Free energy of the two-species Widom–Rowlinson gas on a two-dimensional net with coordination 3 and 4

The infinite net has sites A, B, C and D in each cell (x,y). The bonds are A–B, A–C, A–D(0,−1), A–D(1,−1), B–C(−1,0), B–D, C–D and their translates, where a bare letter means cell 0. Each site is empty (0, with n = 0) or holds a particle a or b (n = 1). cᵢⱼ is 1 for two particles of different species and otherwise 0. The Boltzmann weight has a factor (1 − cᵢⱼ) for each bond and 2^nᵢ for each site. Z sums these weights on a box of N sites with free boundaries. Bound p = lim (ln Z)/N, which is −βf per site.

Bounds are rounded outwards (lower ones down, upper ones up). Gaps and percentages come from the printed numbers.

Give the states 0, a, b independent probabilities (1/3, 2/3, 0) on every site, which breaks no exclusion. By Gibbs–Bogoliubov, p is at least any state's entropy plus its mean log weight, here 0.63651 + (2/3) ln 2, so p ≥ 1.0986.

Order the sites by y, then x, then letter, and write the weight as a product of one factor W per site, which depends on that site and on a few earlier ones, its shield. Summing over the last site turns its W into a number R(shield), and so on backwards, so each site multiplies Z by between min R and max R. Moving a positive factor from some sites in one W to their translates in another leaves p unchanged, and can make R more even. Each site is numbered 0, and its shield 1, 2, … is the first k of its list, but always includes those before the semicolon, with which it interacts.
A: D(1,−1), D(0,−1); C(−1,0), D(−1,0), D(2,−1), D(3,−1)
B: A, C(−1,0); D(−1,0), D(2,−1), D(1,−1), D(−2,0)
C: A; B, D(2,−1), D(−1,0), D(1,−1), D(3,−1)
D: C, B; D(−1,0), D(2,−1), D(1,−1), D(−2,0)
Shield states are listed up to permuting the species. States that break an exclusion within the shield cannot occur, and are left out.

With nothing moved, only the sites that interact with site 0 matter.
A: W = (1 − c₀₁)(1 − c₀₂) · 2^n₀, so R(00) = 1 + 2×2 = 5, R(0a) = R(a0) = R(aa) = 1 + 2 = 3, R(ab) = 1.
B: W = (1 − c₀₁)(1 − c₀₂) · 2^n₀, so R(00) = 1 + 2×2 = 5, R(0a) = R(a0) = R(aa) = 1 + 2 = 3, R(ab) = 1.
C: W = (1 − c₀₁) · 2^n₀, so R(0) = 1 + 2×2 = 5, R(a) = 1 + 2 = 3.
D: W = (1 − c₀₁)(1 − c₀₂) · 2^n₀, so R(00) = 1 + 2×2 = 5, R(0a) = R(a0) = R(aa) = 1 + 2 = 3, R(ab) = 1.
Hence 1 × 1 × 3 × 1 ≤ e^(4p) ≤ 5 × 5 × 5 × 5, and 0.274 ≤ p ≤ 1.610.

At k = 1, move factors from 2 of A to 0 of D; 1 of B to 0 of A; 1 of C to 0 of A and 2 of D to 0 of B.
A: W = (1 − c₀₁)(1 − c₀₂) · (5/3)^(−n₀ + n₂), so R(00) = 1 + 2×3/5 = 11/5, R(0a) = R(aa) = 5/3 + 1 = 8/3, R(a0) = 1 + 3/5 = 8/5, R(ab) = 5/3.
B: W = (1 − c₀₁)(1 − c₀₂) · 2^(n₀ + n₁) · (3/7)^n₀, so R(00) = 1 + 2×6/7 = 19/7, R(0a) = 1 + 6/7 = 13/7, R(a0) = R(aa) = 2 + 12/7 = 26/7, R(ab) = 2.
C: W = (1 − c₀₁) · 2^n₀ · (5/3)^n₁, and R = 1 + 2×2 = 5 always.
D: W = (1 − c₀₁)(1 − c₀₂) · 2^n₀ · (3/5)^n₀ · (7/3)^n₂, so R(00) = 1 + 2×6/5 = 17/5, R(0a) = R(aa) = 7/3 + 14/5 = 77/15, R(a0) = 1 + 6/5 = 11/5, R(ab) = 7/3.
Hence 8/5 × 13/7 × 5 × 11/5 ≤ e^(4p) ≤ 8/3 × 26/7 × 5 × 77/15, and 0.871 ≤ p ≤ 1.385.

At k = 2, move factors from 1 of A to 0 of D; 1 of B to 0 of A; 1 of C to 0 of A; 2 of D to 0 of B; 1 of D to 0 of C and 1,2 of D to 0,2 of C.
A: W = (1 − c₀₁)(1 − c₀₂) · 2^n₀ · (3/2)^(−n₀ + n₁) · (3/7)^n₀, so R(00) = 1 + 2×4/7 = 15/7, R(0a) = 1 + 4/7 = 11/7, R(a0) = R(aa) = 3/2 + 6/7 = 33/14, R(ab) = 3/2.
B: W = (1 − c₀₁)(1 − c₀₂) · 2^n₀ · (7/3)^n₁ · (2/3)^n₀, so R(00) = 1 + 2×4/3 = 11/3, R(0a) = R(ab) = 1 + 4/3 = 7/3, R(a0) = R(aa) = 7/3 + 28/9 = 49/9.
C: With the exclusion already obeyed on 1–2, W = (1 − c₀₁) · 2^n₀ · (3/2)^(−n₀ + n₀n₂ + n₁) · (3/7)^c₀₂, so R(00) = 1 + 2×4/3 = 11/3, R(0a) = 1 + 2 + 6/7 = 27/7, R(a0) = 3/2 + 2 = 7/2, R(aa) = 3/2 + 3 = 9/2.
D: W = (1 − c₀₁)(1 − c₀₂) · 2^n₀ · (2/3)^(n₀ − n₁ + n₁n₂ − n₂) · (7/3)^c₁₂, so R(00) = 1 + 2×4/3 = 11/3, and otherwise R = 7/2.
Hence 3/2 × 7/3 × 7/2 × 7/2 ≤ e^(4p) ≤ 33/14 × 49/9 × 9/2 × 11/3, and 0.939 ≤ p ≤ 1.339.

Next, arbitrary moved factors are optimized for each side separately, the lower one by a local search. The upper bound is then the Markov entropy decomposition, which replaces the entropy per site by that of a site given its shield. Gaps are relative to Δ ≈ 1.14, the midpoint of the best bounds.
k | shield states | p ≥ | p ≤ | gap/Δ | time
1 | 17 | 1.104 | 1.271 | 15% | 0.2 s
2 | 19 | 1.107 | 1.231 | 11% | 0.2 s
3 | 50 | 1.122 | 1.175 | 4.6% | 0.3 s
4 | 137 | 1.124 | 1.164 | 3.5% | 0.3 s
5 | 368 | 1.129 | 1.148 | 1.7% | 1 s
6 | 1,100 | 1.132 | 1.145 | 1.1% | 6 s

The Bethe approximation, 1.1254, lies 0.58% of Δ below the best lower bound. At k = 5, the upper bound is 1.610 with nothing moved, 1.271 with one-site factors, 1.166 with pairs, 1.149 with triples and 1.148 with four-site factors, as with all factors.

The local distribution that attains the k = 6 upper bound has, uncertified, ⟨nᵢ⟩ = 0.590, against 0.667 in the product state. With the weight 2^(nᵢ) changed to w^(nᵢ), w = 3/2 gives p ≤ 0.986 and w = 8/3 gives p ≤ 1.326. As p is convex in ln w, with slope ⟨nᵢ⟩, chords to p ≥ 1.132 prove 0.50 ≤ ⟨nᵢ⟩ ≤ 0.68, averaged over sites. For the entropy s = p − ⟨nᵢ⟩ ln(2) that means 0.66 ≤ s ≤ 0.80, out of ln 3 = 1.099.